Lowest level of a polyomino of 18 squares with free and hard walls

· · A B C D
· E F G H I
J K L M N ·
O P Q R · ·

In the union of these 18 unit squares, a particle has the energy ∫|∇ψ|² + ∮αψ², so that ∂ψ/∂n + αψ = 0 on the boundary. Here α = ∞ (hard, ψ = 0) along the top of ABCD; and α = 0 (free, or Neumann) on every other wall. Bound the lowest eigenvalue λ, in the continuum. Which shared edges matter most to the lower bound?

Bounds are rounded outwards (lower ones down, upper ones up). Gaps and losses come from the printed bounds.

Along a straight run of squares, the energy per unit probability is at least the lowest level of an interval with the same length and end coefficients.

direction | runs | length | α at the ends | level ≥
along x | ABCD, OPQR | 4 | 0, 0 | 0
along x | EFGHI, JKLMN | 5 | 0, 0 | 0
along y | AFLQ, BGMR | 4 | 0, ∞ | 0.1542
along y | CHN | 3 | 0, ∞ | 0.2741
along y | DI | 2 | 0, ∞ | 0.6168
along y | EKP | 3 | 0, 0 | 0
along y | JO | 2 | 0, 0 | 0

No square's two runs are cheaper than E's, so slicing gives only λ ≥ 0.

From above, try a piecewise bilinear ψ with these corner values:

 ·  ·  0  0  0  0  0
 · 14  9  6  5  4  3
18 16 14 11  9  7  5
19 18 16 14 12 10  ·
19 18 17 15 14  ·  ·

Summed over A to R, ∫|∇ψ|² = (360 + 184 + 124 + 76 + 156 + 204 + 136 + 88 + 52 + 28 + 48 + 76 + 78 + 78 + 6 + 16 + 30 + 28)/6 = 884/3 and ∫ψ² = (684 + 364 + 244 + 148 + 6396 + 3702 + 2230 + 1450 + 838 + 11356 + 9240 + 6844 + 4800 + 3288 + 12324 + 10720 + 8664 + 6820)/36 = 22528/9. So λ ≤ 663/5632 ≤ 0.1178.

Hersch's method gives each shared edge its own number p, and adds p∫ψ² over that edge to the energy on one side and −p∫ψ² on the other, which changes nothing in total. Each square then separates into intervals with these Robin coefficients at their ends (α at walls), and λ is at least the lowest square's level. The table gives each interval's two coefficients and its ground state, with rounded constants and coordinates measured within the square, and adds up the exact levels, each rounded down.

square | x ends: ground state | y ends: ground state | level ≥
A | (0, 0.294): cos(0.517x) | (−1.053, ∞): sinh(0.401(1−y)) | 0.2673 − 0.1607 = 0.1066
B | (−0.294, 0.283): cosh(0.307(1−x) + 1.6) | (−0.932, ∞): sin(0.449(1−y)) | −0.0946 + 0.2012 = 0.1066
C | (−0.283, 0.244): cosh(0.331(1−x) + 0.94) | (−0.927, ∞): sin(0.465(1−y)) | −0.1095 + 0.2158 = 0.1063
D | (−0.244, 0): cosh(0.515(1−x)) | (−0.873, ∞): sin(0.609(1−y)) | −0.2652 + 0.3714 = 0.1062
E | (0, 0.406): cos(0.597x) | (−0.231, 0): cosh(0.500(1−y)) | 0.3565 − 0.2500 = 0.1065
F | (−0.406, 0.229): cosh(0.535(1−x) + 0.46) | (−0.27, 1.053): sin(0.627(1−y) + 0.54) | −0.2866 + 0.3932 = 0.1066
G | (−0.229, 0.219): cosh(0.246(1−x) + 1.4) | (−0.38, 0.932): sin(0.408(1−y) + 0.41) | −0.0604 + 0.1668 = 0.1064
H | (−0.219, 0.476): cos(0.375x + 0.53) | (−0.501, 0.927): sinh(0.183(1−y) + 0.20) | 0.1405 − 0.0337 = 0.1068
I | (−0.476, 0): cosh(0.750(1−x)) | (0, 0.873): cos(0.818y) | −0.5620 + 0.6690 = 0.1070
J | (0, 0.151): cos(0.379x) | (−0.037, 0): cosh(0.194(1−y)) | 0.1436 − 0.0375 = 0.1061
K | (−0.151, 0.144): cosh(0.170(1−x) + 1.3) | (−0.072, 0.231): cos(0.368y + 0.19) | −0.0289 + 0.1351 = 0.1062
L | (−0.144, 0.174): sin(0.0700(1−x) + 0.38) | (−0.129, 0.27): cos(0.318y + 0.38) | 0.0048 + 0.1013 = 0.1061
M | (−0.174, 0.29): cos(0.251x + 0.61) | (−0.242, 0.38): sin(0.210(1−y) + 0.50) | 0.0630 + 0.0440 = 0.1070
N | (−0.29, 0): cosh(0.566(1−x)) | (0, 0.501): cos(0.654y) | −0.3204 + 0.4274 = 0.1070
O | (0, 0.072): cos(0.265x) | (0, 0.037): cos(0.191y) | 0.0703 + 0.0365 = 0.1068
P | (−0.072, 0.117): cos(0.190x + 0.36) | (0, 0.072): cos(0.265y) | 0.0360 + 0.0703 = 0.1063
Q | (−0.117, 0.113): cosh(0.131(1−x) + 1.3) | (0, 0.129): cos(0.352y) | −0.0173 + 0.1236 = 0.1063
R | (−0.113, 0): cosh(0.343(1−x)) | (0, 0.242): cos(0.473y) | −0.1174 + 0.2236 = 0.1062

Hence λ ≥ 0.1061, set by J and L. Subdividing tightens this. Each row below uses the optimal p on its grid for the lower bound, and Rayleigh–Ritz with piecewise biquadratic functions for the upper one. Graded parts grow as 1:3:5:… from both ends.

parts per side | numbers p | functions | lower | upper | gap/upper | time
1 | 26 | 84 | 0.1065 | 0.1109 | 4.0% | 9 ms
2 equal | 124 | 312 | 0.1084 | 0.1104 | 1.8% | 20 ms
4 graded | 536 | 1200 | 0.10950 | 0.11004 | 0.49% | 60 ms
8 graded | 2224 | 4704 | 0.10984 | 0.10999 | 0.14% | 0.2 s
16 graded | 9056 | 18624 | 0.109938 | 0.109975 | 0.034% | 1.2 s

The undivided squares give 0.1065 with optimal p. Here one edge at a time is held at p = 0, a plain Neumann cut, and the others are re-optimized.

edge | size of its best p | λ ≥ | loss
A–F | 1.05 | 0.0758 | 0.0307
E–F | 0.41 | 0.0874 | 0.0191
H–N | 0.50 | 0.0935 | 0.0130
B–G | 0.93 | 0.0943 | 0.0122
E–K | 0.23 | 0.0960 | 0.0105
M–R | 0.24 | 0.0968 | 0.0097
M–N | 0.29 | 0.0986 | 0.0079
J–K | 0.15 | 0.0990 | 0.0075
G–M | 0.38 | 0.0991 | 0.0074
C–H | 0.93 | 0.0993 | 0.0072
D–I | 0.87 | 0.0997 | 0.0068
F–L | 0.27 | 0.1003 | 0.0062
H–I | 0.48 | 0.1016 | 0.0049
P–Q | 0.12 | 0.1026 | 0.0039

No other edge costs more than the last row.